The first heavy-hole miniband of a Ge/SiGe superlattice with three layers in 6.3 nm

At zero in-plane momentum, a heavy hole's envelope u(z) has H = −(d/dz) p (d/dz) + V, with p = (38.1/m) meV nm² for a relative mass m. These model layers repeat without end:

layer | material | d (nm) | V (meV) | m
1 | Si0.3Ge0.7 | 0.8 | 210 | 0.22
2 | Ge | 3.5 | 0 | 0.2
3 | Si0.15Ge0.85 | 2 | 100 | 0.21

Enclose miniband 1 for all Bloch vectors, in meV.

All bounds are rounded outwards (lower ones down, upper ones up). Widths, gaps and percentages come from the printed bounds.

A free (Neumann) cut lets u jump, so it can only lower the levels. A hard (Dirichlet) one forces u = 0, and can only raise them. Neither leaves any dependence on the Bloch vector. Cutting all three interfaces leaves boxes with levels V + p(jπ/d)², from j = 0 if free and j = 1 if hard. Here p ≈ 173.2, 190.5, 181.43 and pπ²/d² ≈ 2671, 153.5, 447.7. Rounded outwards, the free levels start 0, 100 and the hard ones 154, 548.

Each level is certified by a count. A layer's solution with end values u and w gives ⟨H − E⟩ = a(u² + w²) − 2buw, where q = √(|E − V|/p), a = pq cot qd and b = pq/sin qd (hyperbolic if E < V). Adding these forms gives an exact Schur complement, a cyclic matrix in which neighbouring interfaces couple by −b (the last by +b if u is antiperiodic). So the levels below E number Σ ⌊qd/π⌋, over layers with E > V, plus that matrix's negative pivots (Wittrick–Williams).

By Floquet theory the bottom of miniband 1 is the first periodic level. At E = 42.1, with p and q unrounded in the later columns:

layer | E − V | q | qd | a | b
1 | −167.9 | 0.9846 | 0.788 | 259.50 | 195.61
2 | 42.1 | 0.4701 | 1.645 | −6.69 | 89.80
3 | −57.9 | 0.5649 | 1.130 | 126.38 | 73.95

From the interface before layer 1, the diagonal is 385.88, 252.81, 119.69 and the corner entry −73.95. These rounded entries have pivots 386, 154, 0.072, of the same signs as the exact ones, so the count is 0 + 0 = 0 and the bottom is above 42.1.

The top of miniband 1 is the first antiperiodic level. At E = 60.5:

layer | E − V | q | qd | a | b
1 | −149.5 | 0.9291 | 0.743 | 254.95 | 197.76
2 | 60.5 | 0.5635 | 1.972 | −45.59 | 116.64
3 | −39.5 | 0.4666 | 0.933 | 115.64 | 78.77

From the interface before layer 1, the diagonal is 370.59, 209.36, 70.05 and the corner entry 78.77. These rounded entries have pivots 371, 104, −0.30, of the same signs as the exact ones, so the count is 0 + 1 = 1 and the top is below 60.5.

Bisecting on the same count gives the levels for each choice of cut:

cut at | bottom ≥ | top ≤ | excess over the last row's width | time
every interface | 0 | 154 | 739% | –
middle of layer 1 only | 37.1 | 66.1 | 58% | 21 ms on average
middle of layer 2 only | 40.8 | 135.3 | 415% | –
middle of layer 3 only | 39.0 | 64.4 | 38% | –
no cut | 42.11 | 60.46 | – | 15 ms

The free cut in layer 1 loses about 5.0 at the bottom. Adding γu² just after it and subtracting γu² just before it changes nothing in the uncut crystal, but makes the bound 40.74 at γ = 34, 42.11 at γ = 69 and 23.76 at γ = 140 meV nm. These γ are chosen from the uncut crystal's edge state, as about half, once and twice its p(du/dz)/u ≈ 68.5 there.

With no cut, the bottom is also at most 42.12 and the top at least 60.45, so the width lies in [18.33, 18.35]. Miniband 2 starts in [138.31, 138.32], so the gap above lies in [77.85, 77.87].